Where Temple's bound loses for ¹Σ⁺, ³Σ⁺ and ³Π in Be₂H⁷⁺ (line with spacings R and 3R/2, R = 0.8 bohr)

Two electrons move in the continuum around fixed nuclei: H, Be(1) and Be(2) lie on a line in that order, with spacings R and 3R/2, where R = 0.8. In atomic units Ĥ = h₁ + h₂ + 1/r₁₂, with h = −∇²/2 − 1/r_H − 4/r_Be(1) − 4/r_Be(2). Energies omit the nuclear repulsion, 4/0.8 + 16/1.2 + 4/2 ≈ 20.333. The point group is C∞v, of whose rotations about the z axis only multiples of 45° are used to sort the states. In each of the sectors ¹Σ⁺ (totally symmetric), ³Σ⁺ and ³Π (transforming like x), the levels are E₀ ≤ E₁ ≤ …, with each multiplet counted once. How is a trial function's residual spread over kinetic energy, and what does weighting it gain?

Bounds are rounded outwards (lower ones and ρ down, upper ones up), and gaps and percentages come from the printed numbers. Gaps, w and w·m are rounded up, and shares of ‖r‖² down.

Certified lower bounds on the levels of h include −12.751 (1σ), −11.666 (2σ), −5.935 (3σ), −5.927 (1π), −5.212 (4σ) and −4.406 (2π). Their sums bound the levels of Ĥ, as the repulsion is positive. Bazley's projection, 1/r₁₂ ≥ (Q r₁₂ Q)⁻¹ with Q spanned by the pairs of 40 orbitals, restores part of it:

sector | some low configurations without repulsion | Bazley's E₀ ≥ | Bazley's E₁ ≥
¹Σ⁺ | (1σ)² −25.502, 1σ 2σ −24.417, (2σ)² −23.332 | −24.011 | −22.645
³Σ⁺ | 1σ 2σ −24.417, 1σ 3σ −18.686, 1σ 4σ −17.963 | −23.565 | −17.682
³Π | 1σ 1π −18.678, 2σ 1π −17.593, 1σ 2π −17.157 | −17.736 | −16.733

For a normalized ψ of K symmetrized correlated Gaussians, λ = ⟨Ĥ⟩ is an upper bound and r = (Ĥ − λ)ψ is the residual. If λ < ρ ≤ E₁, then (Ĥ − E₀)(Ĥ − ρ) ≥ 0, which gives Temple's E₀ ≥ λ − ‖r‖²/(ρ − λ). Even with half its kinetic energy, h is certified to stay above −23. So with T the electrons' kinetic energy and any s > 0, Ĥ + c ≥ (T + s)/2 for c = 46 + s/2. Dividing the product by Ĥ + c discounts the residual's short wavelengths, and gives the weighted bound E₀ ≥ λ − μ(ρ + c)/(ρ − λ) for a certified μ ≥ 2⟨r|(T + s)⁻¹|r⟩. Both norms are rounded up far enough to cover the rounding of λ.

Both norms come from m(t) = ⟨r|exp(−tT)|r⟩, in which kinetic energies above about 1/t are damped: ‖r‖² = m(0), and μ must be at least 2∫exp(−st)m(t)dt over t > 0. That integrand is convex, so trapezoids overestimate it, and any μ ≥ Σ w·m will do. The weight w is exp(−st) times the lengths of the intervals beside t, with 2/s for the unbounded one. Each sector's first table has m for several bases, and that sum for the largest, all rounded up. Its second compares some smaller bases' gaps with their error, estimated by the height δ of their λ above the best one.

¹Σ⁺ has ρ = −22.645, s = 10 and c = 51:

t | m, K = 16 | m, K = 64 | m, K = 256 | w | w·m
0 | 51.0 | 12.6 | 1.62 | 1.00×10⁻⁶ | 1.62×10⁻⁶
1×10⁻⁶ | not computed | not computed | 0.0721 | 5.00×10⁻⁶ | 3.61×10⁻⁷
5×10⁻⁶ | not computed | not computed | 0.0251 | 1.90×10⁻⁵ | 4.77×10⁻⁷
2×10⁻⁵ | not computed | 1.78 | 0.00930 | 9.50×10⁻⁵ | 8.84×10⁻⁷
0.0001 | 17.6 | 0.503 | 0.00304 | 0.000480 | 1.46×10⁻⁶
0.0005 | 6.41 | 0.136 | 0.000984 | 0.00190 | 1.87×10⁻⁶
0.002 | 2.26 | 0.0417 | 0.000324 | 0.00932 | 3.02×10⁻⁶
0.01 | 0.547 | 0.00956 | 5.94×10⁻⁵ | 0.0435 | 2.59×10⁻⁶
0.05 | 0.0993 | 0.00131 | 6.18×10⁻⁶ | 0.116 | 7.17×10⁻⁷
0.2 | 0.0116 | 0.000119 | 6.10×10⁻⁷ | 0.0474 | 2.90×10⁻⁸

The sum is at most 1.31×10⁻⁵. With μ = 1.31×10⁻⁵ and λ = −23.961778 the gap is 1.31×10⁻⁵·28.355/1.316778 ≤ 0.000283, against Temple's 1.62/1.316778 ≤ 1.24. So E₀ ∈ [−23.962061, −23.961778].

K | λ | δ | ‖r‖² | μ | Temple gap/δ | weighted gap/δ
4 | −23.394 | 0.568 | 134 | 0.873 | 315 | 58
8 | −23.790 | 0.172 | 96.6 | 0.289 | 491 | 42
16 | −23.922 | 0.0398 | 51.0 | 0.0828 | 1003 | 46

³Σ⁺ has ρ = −17.682, s = 10 and c = 51:

t | m, K = 16 | m, K = 64 | m, K = 256 | w | w·m
0 | 36.9 | 7.44 | 1.33 | 2.00×10⁻⁷ | 2.66×10⁻⁷
2×10⁻⁷ | not computed | not computed | 0.0979 | 1.00×10⁻⁶ | 9.79×10⁻⁸
1×10⁻⁶ | not computed | not computed | 0.0192 | 4.80×10⁻⁶ | 9.22×10⁻⁸
5×10⁻⁶ | not computed | 1.03 | 0.00652 | 1.90×10⁻⁵ | 1.24×10⁻⁷
2×10⁻⁵ | not computed | 0.402 | 0.00254 | 9.50×10⁻⁵ | 2.42×10⁻⁷
0.0001 | 6.19 | 0.124 | 0.00102 | 0.000480 | 4.90×10⁻⁷
0.0005 | 1.85 | 0.0335 | 0.000389 | 0.00190 | 7.40×10⁻⁷
0.002 | 0.609 | 0.00981 | 0.000128 | 0.00932 | 1.20×10⁻⁶
0.01 | 0.155 | 0.00235 | 2.06×10⁻⁵ | 0.0435 | 8.97×10⁻⁷
0.05 | 0.0295 | 0.000249 | 1.76×10⁻⁶ | 0.116 | 2.05×10⁻⁷
0.2 | 0.00296 | 2.84×10⁻⁵ | 1.51×10⁻⁷ | 0.0474 | 7.16×10⁻⁹

The sum is at most 4.37×10⁻⁶. With μ = 4.37×10⁻⁶ and λ = −23.5552679 the gap is 4.37×10⁻⁶·33.318/5.8732679 ≤ 0.0000248, against Temple's 1.33/5.8732679 ≤ 0.227. So E₀ ∈ [−23.5552927, −23.5552679].

K | λ | δ | ‖r‖² | μ | Temple gap/δ | weighted gap/δ
4 | −23.212 | 0.343 | 127 | 0.660 | 67 | 12
8 | −23.492 | 0.0633 | 69.9 | 0.118 | 190 | 11
16 | −23.543 | 0.0123 | 36.9 | 0.0262 | 512 | 12
32 | −23.5534 | 0.00187 | 19.4 | 0.00433 | 1767 | 13
64 | −23.55509 | 0.000178 | 7.44 | 0.000443 | 7117 | 14

³Π has ρ = −16.733, s = 10 and c = 51 (its Gaussians also reach ³Φ, which Bazley's bound puts above −14.811):

t | m, K = 16 | m, K = 64 | m, K = 256 | w | w·m
0 | 27.2 | 7.56 | 2.23 | 5.00×10⁻⁶ | 1.12×10⁻⁵
5×10⁻⁶ | not computed | not computed | 0.0948 | 2.00×10⁻⁵ | 1.90×10⁻⁶
2×10⁻⁵ | not computed | 1.40 | 0.0387 | 9.50×10⁻⁵ | 3.68×10⁻⁶
0.0001 | 9.64 | 0.427 | 0.0167 | 0.000480 | 8.02×10⁻⁶
0.0005 | 3.24 | 0.116 | 0.00662 | 0.00190 | 1.26×10⁻⁵
0.002 | 1.20 | 0.0419 | 0.00274 | 0.00932 | 2.56×10⁻⁵
0.01 | 0.366 | 0.0115 | 0.000806 | 0.0435 | 3.51×10⁻⁵
0.05 | 0.0681 | 0.00201 | 0.000128 | 0.116 | 1.49×10⁻⁵
0.2 | 0.00956 | 0.000211 | 1.23×10⁻⁵ | 0.0474 | 5.84×10⁻⁷

The sum is at most 0.000114. With μ = 0.000114 and λ = −17.72097 the gap is 0.000114·34.267/0.98797 ≤ 0.00396, against Temple's 2.23/0.98797 ≤ 2.26. So E₀ ∈ [−17.72493, −17.72097].

K | λ | δ | ‖r‖² | μ | Temple gap/δ | weighted gap/δ
2 | −17.117 | 0.604 | 72.1 | 0.632 | 311 | 93
4 | −17.408 | 0.313 | 49.3 | 0.312 | 233 | 51
8 | −17.614 | 0.107 | 44.7 | 0.162 | 474 | 59
16 | −17.693 | 0.0280 | 27.2 | 0.0489 | 1012 | 62

At most 2.72 m(t) of ‖r‖² can lie at kinetic energies T < 1/t, so the rest lies higher. That share is shown for the largest basis, using a lower bound on its ‖r‖². The table also gives the factors by which the error and the two norms fall as K grows, and the enclosure's width relative to the ionization energy (the ion's ground energy, from a separate trial function, less this level's upper bound: −12.748 + 23.961 = 11.213 for ¹Σ⁺, −12.748 + 23.555 = 10.807 for ³Σ⁺, −12.748 + 17.720 = 4.972 for ³Π).

sector | share of ‖r‖² | K | δ falls by | μ by | ‖r‖² by | width | seconds for the largest basis
¹Σ⁺ | 1 − 2.72·0.0721/1.61 ≥ 87% at T > 1000000 | 4 → 16 | 14 | 11 | 2.6 | 0.0025% | 43
³Σ⁺ | 1 − 2.72·0.0979/1.32 ≥ 79% at T > 5000000 | 16 → 64 | 69 | 59 | 5.0 | 0.00023% | 46
³Π | 1 − 2.72·0.0948/2.21 ≥ 88% at T > 200000 | 4 → 16 | 11 | 6.4 | 1.8 | 0.080% | 64